Bounds from concavity in the ionic Hubbard model on a chain with triangles, four-rings, pentagons and four sites per cell at n = 1

Spin-½ electrons move on an infinite one-dimensional lattice with sites A, B, C and D in each cell. Each cell's bonds, with the far end's cell offset in brackets, are of five types:
  α: A–B, A–D
  β: A–C
  γ: B–C, C–D
  δ: B–D(1)
  ζ: C–B(1), D–C(1)
Coordination numbers are 3 for A, 4 for B and D, and 5 for C.

  H = −Σ_bonds t T_ij + Σ_sites [U d_i + ε n_i],

with T_ij = Σ_σ (c†_iσ c_jσ + h.c.), n_i = n_i↑ + n_i↓ and d_i = n_i↑ n_i↓. Here t = 1 and U = 5; ε = 1 on A; ε = −1 on B, C and D. There is n = 1 electron per site, and e is the ground-state energy per site. Let x = 1 be the size of ε. What do energy bounds at other values of x prove about w = ⟨∂H/∂x⟩ per site, in any ground state at x = 1?

Bounds on e and w are rounded outwards (lower ones down, upper ones up). Gaps come from the printed numbers.

Here w = 0.25⟨n_i on A⟩ − 0.5⟨n_i on B and D⟩ − 0.25⟨n_i on C⟩, averaged over equivalent terms. The ground state at x = 1 is a trial state at any other x, so e(x) ≤ e(1) + (x − 1)w. A lower bound at a larger x therefore limits w from below, and one at a smaller x from above.

Lower bounds come from Anderson's argument. In a symmetry-averaged state equivalent terms have equal means, so one cell of H − μ Σ n_i has the same mean as any cluster operator h with the same total coefficient for each type of term. That mean is at least the lowest level of h over all particle numbers, or the sum of these if several clusters share h. The equivalent sites are B ~ D. The coefficients are optimized on the sites A0 B0 C0 D1 (I) and A0 C0 D0 C1 (II), and then on A0 B0 C0 D0 A1 B1 C1 D1, there with T_ij and S_i·S_j allowed on further pairs (S_i the spin at i), in 6 s a point. Sites are named by position, so B1 is site B of cell 1. Upper bounds are from matrix-product states of bond dimension up to 56. The gap between the two is given relative to the energy that the upper bound gains over uncorrelated sites, filled at random so as to minimize just the on-site terms.

At x = 1, with sites numbered from 1 as listed, the coefficients on four sites, at μ = 2.13, round to
  h on I = −0.99 T_12 − 0.75 T_13 − 1.02 T_23 − T_24 + 3.42 d_1 + 3.86 d_2 + 0.76 d_4 + 1.24 d_3 − 0.99 n_1 − 2.59 n_2 − 0.18 n_4 − 1.28 n_3.
  h on II = −1.01 T_13 − 0.25 T_12 − 0.98 T_23 − 2 T_34 + 1.58 d_1 + 5.38 d_3 + 0.31 d_2 + 3.45 d_4 − 0.14 n_1 − 3.49 n_3 − 0.07 n_2 − 1.78 n_4.
With 0, 1, 2, … electrons the lowest levels are about 0.00, −3.88, −6.74, −7.38, −7.746, −7.30, −6.13, −3.91, −0.80 on I; 0.00, −5.11, −8.34, −8.781, −8.784, −8.36, −7.13, −4.35, −0.24 on II. The proved minima give e ≥ [−7.7458 − 8.7841 + 2.13 × 4]/4 ≥ −2.003.

At x = 2, the coefficients on four sites, at μ = 2.58, round to
  h on I = −T_12 − 0.78 T_13 − 1.1 T_23 − T_24 + 3.5 d_1 + 3.88 d_2 + 0.68 d_4 + 1.69 d_3 − 0.58 n_1 − 3.68 n_2 − 0.8 n_4 − 1.9 n_3.
  h on II = −T_13 − 0.22 T_12 − 0.9 T_23 − 2 T_34 + 1.5 d_1 + 5.44 d_3 + 0.54 d_2 + 2.77 d_4 − 4.68 n_3 − 0.42 n_2 − 2.26 n_4.
The levels are about 0.00, −4.78, −8.22, −9.36, −10.162, −9.79, −9.09, −7.49, −4.17 on I; 0.00, −6.05, −9.96, −10.67, −10.983, −10.65, −9.73, −7.58, −4.47 on II. The proved minima give e ≥ [−10.1621 − 10.9834 + 2.58 × 4]/4 ≥ −2.707.

The table's other lower bounds, including all those on 8 sites, come from separate certificates that are not shown. Unless stated otherwise, what follows uses the better lower bound in each row.
x | lower bound, 4 sites | lower bound, 8 sites | upper bound | uncorrelated sites | gap
0 | −1.391 | −1.092 | – | – | –
0.25 | −1.537 | −1.229 | – | – | –
0.5 | −1.688 | −1.370 | −0.974 | −0.250 | 55%
0.75 | −1.843 | −1.516 | – | – | –
1 | −2.003 | −1.669 | −1.283 | −0.500 | 49%
1.5 | −2.341 | −1.996 | – | – | –
2 | −2.707 | −2.354 | −1.997 | −1.000 | 36%
3 | −3.521 | −3.158 | – | – | –
4 | −4.416 | −4.050 | – | – | –

The chords from x = 1 are:
  to 0: w ≤ (−1.283 + 1.092) ≤ −0.191
  to 0.25: w ≤ (−1.283 + 1.229)/0.75 ≤ −0.072
  to 0.5: w ≤ (−1.283 + 1.370)/0.5 ≤ 0.174
  to 0.75: w ≤ (−1.283 + 1.516)/0.25 ≤ 0.932
  to 1.5: w ≥ (−1.996 + 1.283)/0.5 ≥ −1.426
  to 2: w ≥ (−2.354 + 1.283) ≥ −1.071
  to 3: w ≥ (−3.158 + 1.283)/2 ≥ −0.938
  to 4: w ≥ (−4.050 + 1.283)/3 ≥ −0.923
So −0.923 ≤ w ≤ −0.191, from x = 4 and 0. The trial state has −0.647 (uncertified). With four sites the range is −1.045 to 0.108. The short chord to 1.5 is not the best, and over so small a step the gap 0.386 amounts to 0.77 in w.

At x = 0.5 the best chords go to 3 and 0: w ≥ (−3.158 + 0.974)/2.5 ≥ −0.874 and w ≤ (−0.974 + 1.092)/0.5 ≤ 0.236, against −0.590 in the trial state.
At x = 2 the best chords go to 4 and 0: w ≥ (−4.050 + 1.997)/2 ≥ −1.027 and w ≤ (−1.997 + 1.092)/2 ≤ −0.452, against −0.777 in the trial state.
These two ranges overlap, so they do not prove that w changes at all. Concavity also fills in the table: e(1.25) is at least the average of −1.669 and −1.996, so at least −1.833, and at most −1.283 + 0.25 × (−0.191) ≤ −1.330.